One electron on the bare nuclei of CHCl₂F (SMILES FC(Cl)Cl)

The 5 nuclei of CHCl₂F are fixed by this idealized Z-matrix, in bohr and degrees:
F1
C2 F1 2.55
Cl3 C2 3.35 F1 109
Cl4 C2 3.35 F1 109 Cl3 120
H5 C2 2.05 F1 109 Cl3 −120
One nonrelativistic electron in ℝ³ has H = −½Δ − Σ Zᵢ/rᵢ in atomic units. We enclose the deepest levels of this ion, CHCl₂F⁴⁹⁺.

Bounds are rounded outwards (lower ones down, upper ones up). Percentages come from the printed numbers.

Near a nucleus Z, the other 4 attract by Φ + U₁ + U₂ + …, where the multipole Uₗ has the angular mean square (Mₗrˡ)²/(2l+1), so M₁ is the field. Its 1s level should be near e = −Z²/2 − Φ. Distances are shown rounded, but all sums use them unrounded.
F1: Φ = 6/2.55 + 2×17/4.83 + 1/3.76 ≈ 9.665, so e ≈ −50.165. The fields, 0.92 from C2, 0.73 from Cl3, 0.73 from Cl4 and 0.071 from H5, combine to M₁ = 2.13; M₂ = 0.497 and M₃ = 0.143.
Cl3 and Cl4: Φ = 9/4.83 + 6/3.35 + 17/5.49 + 1/4.48 ≈ 6.978, so e ≈ −151.478. The fields at Cl3, 0.56 from Cl4, 0.53 from C2, 0.39 from F1 and 0.050 from H5, combine to M₁ = 1.40; M₂ = 0.279 and M₃ = 0.059.

Cutting space into disjoint balls and their exterior, with Neumann conditions, lowers every level. For a nucleus alone in a ball of radius d, the slopes of hydrogen's regular s and p solutions at Zd give floors, in units of Z²: Cl (d = 0.9) has its first two levels above −0.501×289 and −0.126×289; F (d = 1.1) has its first two levels above −0.501×81 and −0.142×81; C (d = 0.7) has no level under −0.522×36; H (d = 0.5) has no level under −3.056. In Cl3's ball the others attract by at most Σ Z/(distance − 0.9) ≈ 9/3.93 + 6/2.45 + 17/4.59 + 1/3.58, which rounds up to 8.8. The exterior's potential is harmonic, so it is lowest on some ball's surface. For each ball, here are that attraction, the floors under its first two levels, and the floor under the potential on its surface.
ball | others | first | second | surface
F1 | 13.7 | −54.3 | −25.3 | −21.9
C2 | 18.5 | −37.3 | – | −27.1
Cl3, Cl4 | 8.8 | −153.6 | −45.3 | −27.7
H5 | 15.2 | −18.3 | – | −17.2
So at most 3 levels lie under ρ = −45.3, set by Cl3's second level, and the ground energy is at least −153.6, against −1250 for the united atom. The balls tried give no ρ a full hartree above the 1s levels of C, so those aren't enclosed.

With that count, Temple's lower bound lies about σ²/(−45.3 − e) under the energy of a trial function with variance σ². A plain 1s has σ² ≈ M₁²/Z² + 9M₂²/2Z⁴ + 45M₃²/Z⁶. The factor 1 + Σ Uₗ(1/(lZ²) + r/((l+1)Z)), over l ≤ L, cancels those multipoles and gains about 9M₁²/4Z⁴ + 15M₂²/2Z⁶ + 525M₃²/8Z⁸.
F1: σ² ≈ 2.13²/81 + 0.497²/1458 + 0.143²/11810 ≈ 0.056, and with every remainder bounded it is at most 0.057, costing 0.057/4.87 = 0.012. Polarizing gains 0.0016 + 3.5×10⁻⁶ + 3.1×10⁻⁸, and leaves σ² ≤ 0.00026, 2.1×10⁻⁵, 1.9×10⁻⁵ for L = 1, 2, 3.
Cl3 and Cl4: σ² ≈ 1.40²/289 + 0.279²/18560 + 0.059²/536390 ≈ 0.0068, and with every remainder bounded it is at most 0.0069, costing 0.0069/106 = 6.5×10⁻⁵. Polarizing gains 5.3×10⁻⁵ + 2.4×10⁻⁸ + 3.3×10⁻¹¹, and leaves σ² ≤ 4.7×10⁻⁶, 2.8×10⁻⁸, 2.1×10⁻⁸ for L = 1, 2, 3.

Lehmann's method treats the 3 functions together: if (H−λ)(H−ρ) is negative on the span of m of them, m levels lie between λ and ρ. Terms between sites are bounded by Cauchy–Schwarz. This and Ritz's upper bounds take 0.2 s of interval arithmetic. The table has each level's enclosure without polarization, its widths before rounding as L grows, and the best enclosure.
level | near | L=0 | widths at L=1, 2, 3 | best | width/Φ
1 | Cl3/Cl4 | [−151.477784, −151.477718] | 4×10⁻⁸, 2×10⁻¹⁰, 2×10⁻¹⁰ | [−151.477771867, −151.477771866] | 1×10⁻⁸%
2 | Cl3/Cl4 | [−151.477784, −151.477718] | 4×10⁻⁸, 2×10⁻¹⁰, 2×10⁻¹⁰ | [−151.477771867, −151.477771866] | 1×10⁻⁸%
3 | F1 | [−50.177, −50.164] | 5×10⁻⁵, 4×10⁻⁶, 3×10⁻⁶ | [−50.166355, −50.166351] | 4×10⁻⁵%

Cl3 and Cl4, 5.49 apart, have an element of H − e of at most 6×10⁻¹⁷ between their functions. Levels 1 and 2 aren't resolved, and differ by at most 1.0×10⁻⁹. To more digits F1's e is in [−50.1647872, −50.1647871], so level 3 lies between 0.00156 and 0.00157 below it. The balls' −153.6 was 1.4% too low.